Sturmian bounds for He₄H₅¹²⁺ as a piece of the square lattice

Nuclei 1–9, of charges 1, 2, 1, 2, 1, 2, 1, 2, 1, are fixed in the xy plane at (0,0), (0,1), (1,0), (1,1), (2,1), (3,1), (3,2), (4,1) and (4,2), in units of 0.5. An electron in ℝ³, at distances r₁, …, r₉ from them, has H = −½Δ − 1/r₁ − 2/r₂ − 1/r₃ − 2/r₄ − 1/r₅ − 2/r₆ − 1/r₇ − 2/r₈ − 1/r₉ in atomic units. We enclose its ground energy E.

Bounds are rounded outwards (lower ones down, upper ones up), and the ratios Mv/v up for E's lower bound and down for its upper one. Gaps and percentages of −E come from the printed bounds.

The point group C₂h makes the sites within {1,9}, {2,8}, {3,7} and {4,6} equivalent. The table gives the distances Rᵢⱼ, the potential of the other charges Zⱼ, and ⟨H⟩ (rounded up) in each nucleus's own 1s orbital. Distances, overlaps and matrices are shown rounded, but used unrounded.
site | to 1,9 | to 2,8 | to 3,7 | to 4,6 | to 5 | Σ Zⱼ/Rᵢⱼ | 1s energy
1 | 2.24 | 0.5, 2.06 | 0.5, 1.80 | 0.707, 1.58 | 1.12 | 13.0 | −8.52
2 | 0.5, 2.06 | 2 | 0.707, 1.58 | 0.5, 1.5 | 1 | 11.9 | −11.9
3 | 0.5, 1.80 | 0.707, 1.58 | 1.41 | 0.5, 1.12 | 0.707 | 14.6 | −9.30
4 | 0.707, 1.58 | 0.5, 1.5 | 0.5, 1.12 | 1 | 0.5 | 14.3 | −13.7
5 | 1.12 (×2) | 1 (×2) | 0.707 (×2) | 0.5 (×2) | – | 16.6 | −10.0
Site 4 gives E ≤ −13.7, and merging all 13 units of charge gives E ≥ −84.5.

In the inner product of −½Δ + k²/2, k/rᵢ = Σₙ Pᵢₙ/n, where Pᵢₙ projects on the n² Sturmians of shell n about site i (hydrogen orbitals, all with exponent k). So H ≥ −k²/2 exactly when K = Σ ZᵢPᵢₙ/n is at most k (Birman–Schwinger). Past shell N, replacing 1/n by 1/(N+1) raises K and gives a lower bound on E, while replacing it by 0 gives an upper bound. As Σₙ Pᵢₙ = 1, either leaves a finite matrix.

For N = 1, K ≤ 6.5 + ½Σ ZᵢPᵢ₁, and that sum's nonzero eigenvalues are those of Mᵢⱼ = S(Rᵢⱼ)Zⱼ, with the overlap S(R) = (1+kR)e^(−kR). For a positive v, the top one lies between the least and greatest (Mv)ᵢ/vᵢ (Collatz–Wielandt). At k = 7.7, S(0.5) = 0.103, S(0.707) = 0.028, S(1) = 0.0039, S(1.12) = 0.0018 and the rest are under 0.0005. Here are M, with its columns summed over equivalent sites, and a v:
M | 1,9 | 2,8 | 3,7 | 4,6 | 5 | v | Mv/v
1 | 1.000 | 0.206 | 0.103 | 0.056 | 0.002 | 1 | 1.630
2 | 0.103 | 2.000 | 0.028 | 0.207 | 0.004 | 2 | 2.275
3 | 0.103 | 0.056 | 1.000 | 0.210 | 0.028 | 1 | 1.663
4 | 0.028 | 0.207 | 0.105 | 2.008 | 0.103 | 2 | 2.333
5 | 0.004 | 0.016 | 0.056 | 0.413 | 1 | 1 | 1.917
So K ≤ 6.5 + 2.333/2 ≤ 7.7, and E ≥ −29.645.
For the upper bound, K ≥ Σ ZᵢPᵢ₁. At k = 3.8, S(0.5) = 0.434, S(0.707) = 0.251, S(1) = 0.107, S(1.12) = 0.075, S(1.41) = 0.030, S(1.5) = 0.022, S(1.58) = 0.017, S(1.80) = 0.0083, S(2) = 0.0043, S(2.06) = 0.0035 and S(2.24) = 0.0019. Here are M, with its columns summed over equivalent sites, and a v:
M | 1,9 | 2,8 | 3,7 | 4,6 | 5 | v | Mv/v
1 | 1.002 | 0.874 | 0.442 | 0.537 | 0.075 | 13 | 3.935
2 | 0.437 | 2.009 | 0.268 | 0.912 | 0.107 | 19 | 3.804
3 | 0.442 | 0.537 | 1.030 | 1.017 | 0.251 | 16 | 3.881
4 | 0.268 | 0.912 | 0.509 | 2.215 | 0.434 | 24 | 3.801
5 | 0.150 | 0.430 | 0.502 | 1.735 | 1 | 21 | 3.846
So K reaches 3.801 ≥ 3.8, and E ≤ −7.22.

More shells, with k tuned, give these bounds in interval arithmetic. Only functions invariant under C₂h are needed, as the ground state is positive.
N | functions | tail 13/(N+1) | lower | upper | gap/(−E) | time
1 | 5 | 13/2 | −29.2 | −7.2 | 139% | 20 ms
2 | 18 | 13/3 | −19.6 | −10.6 | 57% | 20 ms
3 | 46 | 13/4 | −17.2 | −12.9 | 27% | 20 ms
4 | 90 | 13/5 | −16.3 | −14.3 | 13% | 30 ms
6 | 252 | 13/7 | −15.90 | −15.46 | 2.8% | 60 ms
8 | 540 | 13/9 | −15.84 | −15.71 | 0.82% | 0.2 s
12 | 1638 | 1 | −15.817 | −15.790 | 0.17% | 2.7 s
From N = 8 to 12 the gap falls like N^−3.9. The upper bound passes site 4's −13.7 by N = 4. An uncertified Ritz calculation in 423 Gaussians gives −15.807.

A cut only misprices the weight beyond it. Here, uncertified, are the N = 12 trial state's weights ⟨Pᵢₙ⟩ in percent, the Gaussians' ⟨1/rᵢ⟩ = −∂E/∂Zᵢ, and the same derivative of the N = 2 lower bound.
site | n=1 | 2 | 3 | 4 | 5 | n>5 | ⟨1/rᵢ⟩ | at N=2
1 | 3.8 | 14.5 | 22.3 | 18.5 | 14.1 | 26.8 | 1.05 | 1.91
2 | 9.4 | 18.8 | 21.1 | 15.9 | 12.7 | 22.1 | 1.26 | 2.43
3 | 10.9 | 27.8 | 26.0 | 15.1 | 11.2 | 9.0 | 1.44 | 2.01
4 | 31.2 | 25.4 | 17.5 | 12.9 | 8.0 | 5.0 | 1.96 | 2.78
5 | 30.2 | 35.4 | 26.0 | 4.8 | 2.6 | 1.0 | 2.06 | 2.11
So ⟨−½Δ⟩ ≈ −15.81 + 2×1.05 + 4×1.26 + 2×1.44 + 4×1.96 + 2.06 ≈ 4.1. Cutting only some sites from 8 shells to 2 drops the lower bound from −15.84 to −16.98 for {2,8} (7.2% of −E), −16.49 for {1,9} (4.1%), −16.38 for {4,6} (3.4%), −16.19 for {3,7} (2.2%) and −15.89 for {5} (0.32%).